Heat-bath dynamics of sequences of 4 letters with forbidden neighbours

Each site of an infinite chain holds one of a, b, c, d. There may be no string bd, ca, db or dc. All allowed configurations have equal weight. At rate 1 each site is redrawn given all the others. Bound the generator's gap Δ in equilibrium.

All bounds are rounded outwards (lower ones down, upper ones up). The percentage width comes from the printed bounds, as does the percentage after “at least”, which is rounded down.

Minus the generator is H = Σhᵢ, with projectors hᵢ = 1 − (conditional average over site i). In each context, with a dot for that site, the odds of a:b:c:d are
1:1:0:1 in a·a
1:1:1:0 in a·b a·c b·b b·c
1:0:1:1 in a·d
1:1:0:0 in b·a
1:0:1:0 in b·d
0:1:0:1 in c·a
0:1:1:0 in c·b c·c
0:0:1:1 in c·d
1:0:0:1 in d·a d·d
Elsewhere its value is forced.
The moves connect all fillings of 2 or more sites, so only constants are invariant.

Path coupling gives Δ ≥ κ if a one-site difference between two copies always heals faster, by κ, than it spreads. The same update rule extends to forbidden configurations, so the copies may pass through those. The difference heals at rate 1, and spreads at the total variation by which it shifts a neighbour's law. When the site beyond is a, b, c, d, that is:
difference | left | right | worst total
a/b | 1/3, 1/3, 1/2, 1/2 | 1/3, 0, 0, 1/3 | 5/6
a/c | 1/3, 1/3, 1/2, 1/2 | 1/3, 1/3, 1/3, 1/3 | 5/6
a/d | 1/3, 1/2, 1/2, 0 | 1/3, 2/3, 2/3, 1/3 | 7/6
b/c | 0, 0, 0, 0 | 1/2, 1/3, 1/3, 1/2 | 1/2
b/d | 1/3, 1/3, 1/2, 1/2 | 1/2, 2/3, 2/3, 1/2 | 7/6
c/d | 1/3, 1/3, 1/2, 1/2 | 1/2, 1, 1, 1/2 | 3/2
So κ = 1 − 3/2 = −1/2, which fails.

H² is H plus anticommutators, and only nearby ones can be negative. They obey {hᵢ,hⱼ} ≥ −c(hᵢ + hⱼ), with c the largest canonical correlation below 1 between the two sites, given the rest. The leading cases, one for each nonzero value:
context | joint weights | c²
a··a | [[1,1,0,1], [1,1,0,0], [0,1,0,1], [1,0,0,1]] | 1/6
a··b | [[1,1,1,0], [1,1,1,0], [0,1,1,0], [1,0,0,0]] | 1/3
b··a | [[1,1,0,1], [1,1,0,0], [0,1,0,1], [0,0,0,0]] | (36x − 1)(4x − 1) = 0, x = 1/4
b··b | [[1,1,1,0], [1,1,1,0], [0,1,1,0], [0,0,0,0]] | 1/9
c··b | [[0,0,0,0], [1,1,1,0], [0,1,1,0], [1,0,0,0]] | 1/2
So c ≤ 0.708: H² ≥ (1 − 2c)H has coefficient −0.416 and fails.

The transfer matrix on a, b, c, d is [[1,1,1,1], [1,1,1,0], [0,1,1,1], [1,0,0,1]]. From x²(x − 1)(x − 3) = 0 its top eigenvalue is 3, with left vector (1, 1, 1, 1) and right (6, 5, 4, 3). So P(aa) = 1/9, P(ab) = 5/54, P(ac) = 2/27, P(ad) = 1/18, P(ba) = 1/9, P(bb) = 5/54, P(bc) = 2/27, P(cb) = 5/54, P(cc) = 2/27, P(cd) = 1/18, P(da) = 1/9, P(dd) = 1/18.

Upper bounds. A test function Σₓe^(ikx)uₓ gives Δ ≤ f/S, its Dirichlet form over its variance, per site. Below, [w] is 1 where the string w occurs and 0 elsewhere. For u = [b] − [d] at k = 0, f sums probability × rate × |change|² over one direction of each move that contributes: a(b→a) 5/54 × 1/3 × 1; a(c→b)b 5/162 × 1/3 × 1; a(c→b)c 2/81 × 1/3 × 1; a(d→a) 1/18 × 1/3 × 1; a(d→b)a 1/27 × 1/3 × 4; a(d→c)d 1/54 × 1/3 × 1; b(b→a)a 1/27 × 1/2 × 1; b(b→a)b 5/162 × 1/3 × 1; b(b→a)c 2/81 × 1/3 × 1; b(c→b)b 5/162 × 1/3 × 1; b(c→b)c 2/81 × 1/3 × 1; c(c→b)b 5/162 × 1/2 × 1; c(c→b)c 2/81 × 1/2 × 1; c(d→b)a 1/27 × 1/2 × 4; c(d→c)d 1/54 × 1/2 × 1; d(d→a) 1/18 × 1/2 × 1. S is the Fourier sum of the covariances at all distances. The best few distinct bounds from each length of string, with k the best multiple of π/2 or π/3 for each u:
u | mean | covariance at distance 0, 1, … | k | S | f | Δ ≤
[d] | 1/6 | 5/36, 1/36, 1/108 | 0 | 2/9 | 5/54 | 5/12
[a] − [c] | 1/9 | 44/81, 8/81, 0 | 0 | 20/27 | 131/324 | 131/240
[b] − [d] | 1/9 | 35/81, 11/81, 4/81 | 0 | 23/27 | 103/324 | 103/276
[c] − [d] | 1/18 | 125/324, 23/324, 7/324 | 0 | 16/27 | 83/324 | 83/192
[da] | 1/9 | 8/81, −1/81, 0 | 0 | 2/27 | 17/324 | 17/24
[dd] | 1/18 | 17/324, 5/324, 1/324 | 0 | 5/54 | 25/324 | 5/6
Optimizing u on 2, 3, 4, 5 sites (8, 24, 72, 216 parameters, 0.2 s) gives Δ ≤ 0.284, 0.27318, 0.27280, 0.27278 at k = 0.

Lower bounds. Let εₘ be the least nonzero level of m consecutive terms with the worst fixed boundary. Terms more than 1 apart commute, so their products are ≥ 0, and ‖h‖ ≤ 1. Squaring the block and adding its translates, as Knabe did, then gives Δ ≥ (mεₘ − 1)/(m − 1). Gosset and Mozgunov's weights j(m + 1 − j) on the terms give (35/32)(ε₅ − 1/7) at m = 5. A semidefinite program also finds a γ for which H² − γH splits into positive m-term pieces and positive distant products, so Δ ≥ γ.
m | largest matrix | εₘ ≥ | that boundary | Knabe | Gosset–Mozgunov | unknowns in the program | γ | seconds
2 | 9 | 0.2928 | c…b | none | none | 26 | 0.130 | 0.09
3 | 27 | 0.2914 | c…b | none | none | 334 | 0.2691 | 0.2
4 | 81 | 0.2876 | c…b | 0.0501 | 0.104 | 3322 | 0.27257 | 10
5 | 243 | 0.2843 | c…b | 0.105 | 0.154 | – | not run | 0.3

So 0.27257 ≤ Δ ≤ 0.27278, a width of 0.077% of the upper bound. The level ε₅ exceeds Δ by at least 4.2%.